Classical Heisenberg spins on the NbO net, with J₁, J₂, J₃ and J₄

The infinite NbO net consists of the integer points (x, y, z) with one or two odd coordinates, with metric R² = x² + y² + z². Each site has a classical unit vector S in three dimensions, and H = Σ J Sᵢ·Sⱼ, counting each pair once, with couplings labelled by symmetry class.

class | R² | example | pairs per site
1 | 1 | (1,0,0) to (1,1,0) | 2
2 | 2 | (1,0,0) to (0,1,0) | 4
3 | 3 | (1,1,0) to (0,0,1) | 4
4 | 4 | (0,1,0) to (2,1,0), a site at its midpoint | 2

Bound the ground-state energy per site, E₀, for (J₁, J₂, J₃, J₄) = (2, 2, 1, 1), (−6, −2, 1, 2), (8, 4, 1, 2) and (3, 2, 2, −3).

Upper bounds given as decimals are rounded up. Gaps come from the printed bounds.

The Luttinger–Tisza method relaxes |S| = 1 on every site to ⟨|S|²⟩ = 1 on average. The energy is then a quadratic form in Fourier modes, so E₀ ≥ min λ(k), where λ is the lowest eigenvalue of Λ = ½ Σ J e^(ik·r), summed over the separations r from one sublattice to another. Here k·r = ux + vy + wz, and the sublattices are those of (0,0,1), (0,1,0) and (1,0,0). The nonzero upper entries are
Λ₁₁ = 4J₃ cos u cos v cos w + J₄(cos 2u + cos 2v)
Λ₁₂ = J₁ cos u + 2J₂ cos v cos w
Λ₁₃ = J₁ cos v + 2J₂ cos u cos w
Λ₂₂ = 4J₃ cos u cos v cos w + J₄(cos 2u + cos 2w)
Λ₂₃ = J₁ cos w + 2J₂ cos u cos v
Λ₃₃ = 4J₃ cos u cos v cos w + J₄(cos 2v + cos 2w)

Symmetric points of the zone, with some exact eigenvalues, are:
k₁ = (0°, 0°, 0°): 4J₃ + 2J₄ − J₁ − 2J₂ (×2), 2J₁ + 4J₂ + 4J₃ + 2J₄
k₂ = (180°, 0°, 0°): J₁ − 2J₂ − 4J₃ + 2J₄ (×2), 4J₂ + 2J₄ − 2J₁ − 4J₃
k₃ = (90°, 90°, 0°): −2J₄, −J₁, J₁
k₄ = (90°, 90°, 90°): −2J₄ (×3)

For (2, 2, 1, 1), in terms of each class's mean C = ⟨Sᵢ·Sⱼ⟩, the energy per site is E = 4C₁ + 8C₂ + 4C₃ + 2C₄ ≥ −18. A squared sum of the spins a, b, c, … of a cluster is never negative, and averaging it over the cluster's symmetry images constrains these means. Brackets give the classes of its pairs.
On the centred square a (1,0,0), b (0,1,0), c (1,1,0), d (2,1,0), e (1,2,0) [ac, bc, cd, ce in class 1; ab, ad, be, de in 2; ae, bd in 4], L₁ = ⟨|a + b − c + d + e|²⟩ = 5 − 8C₁ + 8C₂ + 4C₄ ≥ 0.
On the 10-site cluster a (0,0,−1), b (1,0,−1), c (0,−1,0), d (1,−1,0), e (−1,0,0), f (1,0,0), g (0,1,0), k (1,1,0), l (0,0,1), m (1,0,1) [ab, bf, cd, df, fk, fm, gk, lm in 1; ac, ae, af, ag, bd, bk, ce, cf, cl, dm, eg, el, fg, fl, gl, km in 2; ad, ak, bc, bg, cm, dl, gm, kl in 3; bm, dk in 4; al, cg, ef in a further class 4′, with R² = 4; am, be, bl, ck, de, dg, ek, em in a further class 5, with R² = 5], L₂ = ⟨|a + b + c + d − e + 2f + g + k + l + m|²⟩ = 13 + 24C₁ + 24C₂ + 16C₃ + 4C₄ ≥ 0. So E + 9/2 = (1/4)L₁ + (1/4)L₂ ≥ 0.
In floating point, λ = 0, −4, −2, −2 at the symmetric points. The least found is −9/2, at k = (120°, 0°, 0°). The eigenvector there would need |S|² = (3/2, 3/2, 0) on the sublattices.
Coplanar spins at azimuth k·r + φ on the site at r (one φ for each sublattice), with k = (180°, 0°, 0°), φ = (0°, 120°, 60°), all at polar angle 90° (as whenever none is given), have C = (1/2, −1/2, −1, 1) and E = −4. So −9/2 ≤ E₀ ≤ −4. Relative to the size of the upper bound, the gaps were 350% (bonds) and 13% (squares). The lower bound used only ⟨|S|²⟩ = 1, so it holds for every mode. The uniform mode has eigenvalue 18, so at magnetization M, E ≥ −9/2 + (45/2)M², and a field h ≥ 45, which adds −hM, saturates the spins.

For (−6, −2, 1, 2), E = −12C₁ − 8C₂ + 4C₃ + 4C₄ ≥ −28.
On (0,1,0), (1,1,0), (2,1,0) [ab, bc in 1; ac in 4], ⟨|a − 2b + c|²⟩ = 6 − 8C₁ + 2C₄, so L₃ = 3 − 4C₁ + C₄ ≥ 0.
On the rectangle a (0,1,0), b (1,1,0), c (0,0,1), d (1,0,1) [ab, cd in 1; ac, bd in 2; ad, bc in 3], ⟨|a − b − c + d|²⟩ = 4 − 4C₁ − 4C₂ + 4C₃, so L₄ = 1 − C₁ − C₂ + C₃ ≥ 0.
On the square a (1,0,0), b (0,1,0), c (2,1,0), d (1,2,0) [ab, ac, bd, cd in 2; ad, bc in 4], ⟨|a − b − c + d|²⟩ = 4 − 8C₂ + 4C₄, so L₅ = 1 − 2C₂ + C₄ ≥ 0. So E + 12 = 2L₃ + 4L₄ + 2L₅ ≥ 0.
Here λ = −12, −2, −6, −4 at the symmetric points. The least found is −12, at k₁.
Collinear spins with k = (0°, 0°, 0°), φ = (0°, 0°, 0°) have C = (1, 1, 1, 1) and E = −12. So E₀ = −12. The gaps were 133% (bonds) and 0 (squares).

For (8, 4, 1, 2), E = 16C₁ + 16C₂ + 4C₃ + 4C₄ ≥ −40.
On the sites of L₁, L₆ = ⟨|a + b + c + d + e|²⟩ = 5 + 8C₁ + 8C₂ + 4C₄ ≥ 0.
On the octahedron a (1,0,0), b (0,1,0), c (1,1,0), d (0,0,1), e (1,0,1), f (0,1,1) [ac, ae, bc, bf, de, df in 1; ab, ad, bd, ce, cf, ef in 2; af, be, cd in 3], ⟨|a + b + c + d + e + f|²⟩ = 6 + 12C₁ + 12C₂ + 6C₃, so L₇ = 1 + 2C₁ + 2C₂ + C₃ ≥ 0. So E + 9 = L₆ + 4L₇ ≥ 0.
Here λ = −8, 0, −8, −4 at the symmetric points. The least found is −9, at k = (60°, 0°, 0°). The eigenvector there would need |S|² = (3/2, 3/2, 0) on the sublattices.
Coplanar spins with k = (35.3°, 35.3°, −35.3°), φ = (0°, −120°, 120°) have C = (−0.40807, −0.33304, 0.54361, 0.33216) and E ≤ −8.3546. Noncoplanar spins with k = (60°, 0°, 0°), φ = (0°, 180°, 180°) and polar angles (61°, 61°, 180°) have C = (−0.37235, −0.49985, 0.74501, 0.61752) and E ≤ −8.5050. So −9 ≤ E₀ ≤ −8.5050. The gaps were 370% (bonds) and 5.8% (squares).

For (3, 2, 2, −3), E = 6C₁ + 8C₂ + 8C₃ − 6C₄ ≥ −28.
On (1,0,0), (0,1,0), (0,0,1) [all pairs in class 2], ⟨|a + b + c|²⟩ = 3 + 6C₂, so L₈ = 1 + 2C₂ ≥ 0. So E + 15 = 3L₇ + L₈ + 5(1 + C₃) + 6(1 − C₄) ≥ 0.
Here λ = −5, −15, −3, 6 at the symmetric points. The least found is −15, at k₂.
Coplanar spins with k = (180°, 0°, 0°), φ = (0°, 120°, 60°) have C = (1/2, −1/2, −1, 1) and E = −15. So E₀ = −15. The gaps were 87% (bonds) and 0 (squares).